Temple's inequality for the Bose–Hubbard model on the complete bipartite graph of 2 + 4 sites

The bonds ⟨ij⟩ are 1–3, 1–4, 1–5, 1–6, 2–3, 2–4, 2–5, 2–6. N bosons have H = −Σ t(bᵢ†bⱼ + bⱼ†bᵢ) + Σ U nᵢ(nᵢ − 1)/2. Enclose the lowest eigenvalue E₀ for
  (a) N = 3; t = 2; U = 3
  (b) N = 3; t = 1; U = 6

Bounds on energies and overlaps are rounded outwards (lower ones down, upper ones up). Percentages come from the rounded numbers as printed.

(a) Use the symmetric wavefunction ψ of the N positions, labelled by the sites' occupations. A hop from a site with n bosons then carries a factor n. No off-diagonal element is positive, so by Perron–Frobenius some ground state is nonnegative and has every symmetry. Up to the site permutations (3 4 5 6), (1 2) and (3 4), the amplitudes (with their weights) are ψ₁ on 300000 (2), ψ₂ on 210000 (6), ψ₃ on 201000 (24), ψ₄ on 111000 (24), ψ₅ on 102000 (24), ψ₆ on 101100 (72), ψ₇ on 003000 (4), ψ₈ on 002100 (36), ψ₉ on 001110 (24). The weight w counts the configurations that share an amplitude, times N!/Π nᵢ!. H is symmetric for the squared norm Σ wψ², and ⟨H⟩ = Σ wψ(Hψ)/Σ wψ². On the amplitudes, H acts as
  (Hψ)₁ = 9ψ₁ − 24ψ₃
  (Hψ)₂ = 3ψ₂ − 8ψ₃ − 16ψ₄
  (Hψ)₃ = −2ψ₁ − 2ψ₂ + 3ψ₃ − 4ψ₅ − 12ψ₆
  (Hψ)₄ = −4ψ₂ − 4ψ₅ − 12ψ₆
  (Hψ)₅ = −4ψ₃ − 4ψ₄ + 3ψ₅ − 2ψ₇ − 6ψ₈
  (Hψ)₆ = −4ψ₃ − 4ψ₄ − 4ψ₈ − 4ψ₉
  (Hψ)₇ = −12ψ₅ + 9ψ₇
  (Hψ)₈ = −4ψ₅ − 8ψ₆ + 3ψ₈
  (Hψ)₉ = −12ψ₆

Delete row and column 6. What is left maps (3, 5, 2, 3, 3, 2, 1, 1) to (−21, −49, −22, −32, −21, −18, −9, 0), so none of its levels is below the smallest entry-by-entry ratio of the second vector to the first (Barta). By interlacing, the second level of these equations is at least β = −11. Then ⟨(H − E₀)(H − β)⟩ ≥ 0 gives E₀ ≥ ⟨H⟩ − σ²/(β − ⟨H⟩), for a state of variance σ² with ⟨H⟩ < β (Temple), while E₀ ≤ ⟨H⟩.

ψ = (2, 4, 2, 3, 2, 2, 1, 1, 2) has Hψ = (−30, −52, −38, −48, −22, −32, −15, −21, −24), and
  ⟨ψ|ψ⟩ = 8 + 96 + 96 + 216 + 96 + 288 + 4 + 36 + 96 = 936
  ⟨ψ|Hψ⟩ = −120 − 1248 − 1824 − 3456 − 1056 − 4608 − 60 − 756 − 1152 = −14280
  ⟨Hψ|Hψ⟩ = 1800 + 16224 + 34656 + 55296 + 11616 + 73728 + 900 + 15876 + 13824 = 223920
So ⟨H⟩ = −14280/936 = −595/39 ≤ −15.2564 and σ² = 223920/936 − (14280/936)² ≈ 6.4727. In terms of the three sums, Temple's bound is (β⟨ψ|Hψ⟩ − ⟨Hψ|Hψ⟩)/(β⟨ψ|ψ⟩ − ⟨ψ|Hψ⟩), so E₀ ≥ [−11·(−14280) − 223920]/[−11·936 + 14280] = −2785/166 ≥ −16.7772.

ψ = (9, 14, 9, 11, 6, 8, 3, 5, 6) has Hψ = (−135, −206, −139, −176, −98, −124, −45, −73, −96), and
  ⟨ψ|ψ⟩ = 162 + 1176 + 1944 + 2904 + 864 + 4608 + 36 + 900 + 864 = 13458
  ⟨ψ|Hψ⟩ = −2430 − 17304 − 30024 − 46464 − 14112 − 71424 − 540 − 13140 − 13824 = −209262
  ⟨Hψ|Hψ⟩ = 36450 + 254616 + 463704 + 743424 + 230496 + 1107072 + 8100 + 191844 + 221184 = 3256890
So ⟨H⟩ = −209262/13458 ≤ −15.5492 and σ² = 3256890/13458 − (209262/13458)² ≈ 0.2244. Then E₀ ≥ [−11·(−209262) − 3256890]/[−11·13458 + 209262] ≥ −15.5986. This state's squared overlap with the ground state is at least (β − ⟨H⟩)/(β − E₀) (Eckart), and so by the lower bound at least 0.989.

Hence −15.5986 ≤ E₀ ≤ −15.5492, a gap of 0.32% of the trial energy's depth below the best unsymmetrized configuration (at 0). Numerically (uncertified) E₀ ≈ −15.5596, so the lower bound has 79% of the slack.

(b) Now
  (Hψ)₁ = 18ψ₁ − 12ψ₃
  (Hψ)₂ = 6ψ₂ − 4ψ₃ − 8ψ₄
  (Hψ)₃ = −ψ₁ − ψ₂ + 6ψ₃ − 2ψ₅ − 6ψ₆
  (Hψ)₄ = −2ψ₂ − 2ψ₅ − 6ψ₆
  (Hψ)₅ = −2ψ₃ − 2ψ₄ + 6ψ₅ − ψ₇ − 3ψ₈
  (Hψ)₆ = −2ψ₃ − 2ψ₄ − 2ψ₈ − 2ψ₉
  (Hψ)₇ = −6ψ₅ + 18ψ₇
  (Hψ)₈ = −2ψ₅ − 4ψ₆ + 6ψ₈
  (Hψ)₉ = −6ψ₆

Delete row and column 6. What is left maps (1, 4, 1, 4, 2, 1, 1, 1) to (6, −12, −3, −12, −2, 6, 2, 0), so β = −3.

ψ = (1, 3, 2, 4, 1, 3, 0, 1, 3) has Hψ = (−6, −22, −12, −26, −9, −20, −6, −8, −18), and
  ⟨ψ|ψ⟩ = 2 + 54 + 96 + 384 + 24 + 648 + 36 + 216 = 1460
  ⟨ψ|Hψ⟩ = −12 − 396 − 576 − 2496 − 216 − 4320 − 288 − 1296 = −9600
  ⟨Hψ|Hψ⟩ = 72 + 2904 + 3456 + 16224 + 1944 + 28800 + 144 + 2304 + 7776 = 63624
So ⟨H⟩ = −9600/1460 = −480/73 ≤ −6.5753 and σ² = 63624/1460 − (9600/1460)² ≈ 0.3430. Then E₀ ≥ [−3·(−9600) − 63624]/[−3·1460 + 9600] = −2902/435 ≥ −6.6713.

ψ = (4, 13, 8, 16, 5, 12, 1, 5, 11) has Hψ = (−24, −82, −51, −108, −34, −80, −12, −28, −72), and
  ⟨ψ|ψ⟩ = 32 + 1014 + 1536 + 6144 + 600 + 10368 + 4 + 900 + 2904 = 23502
  ⟨ψ|Hψ⟩ = −192 − 6396 − 9792 − 41472 − 4080 − 69120 − 48 − 5040 − 19008 = −155148
  ⟨Hψ|Hψ⟩ = 1152 + 40344 + 62424 + 279936 + 27744 + 460800 + 576 + 28224 + 124416 = 1025616
So ⟨H⟩ = −155148/23502 ≤ −6.6014 and σ² = 1025616/23502 − (155148/23502)² ≈ 0.0600. Then E₀ ≥ [−3·(−155148) − 1025616]/[−3·23502 + 155148] ≥ −6.6182. This state's squared overlap with the ground state is at least 0.995.

Hence −6.6182 ≤ E₀ ≤ −6.6014, a gap of 0.25% of the trial energy's depth below the best unsymmetrized configuration (at 0). Numerically E₀ ≈ −6.6061, so the lower bound has 72% of the slack.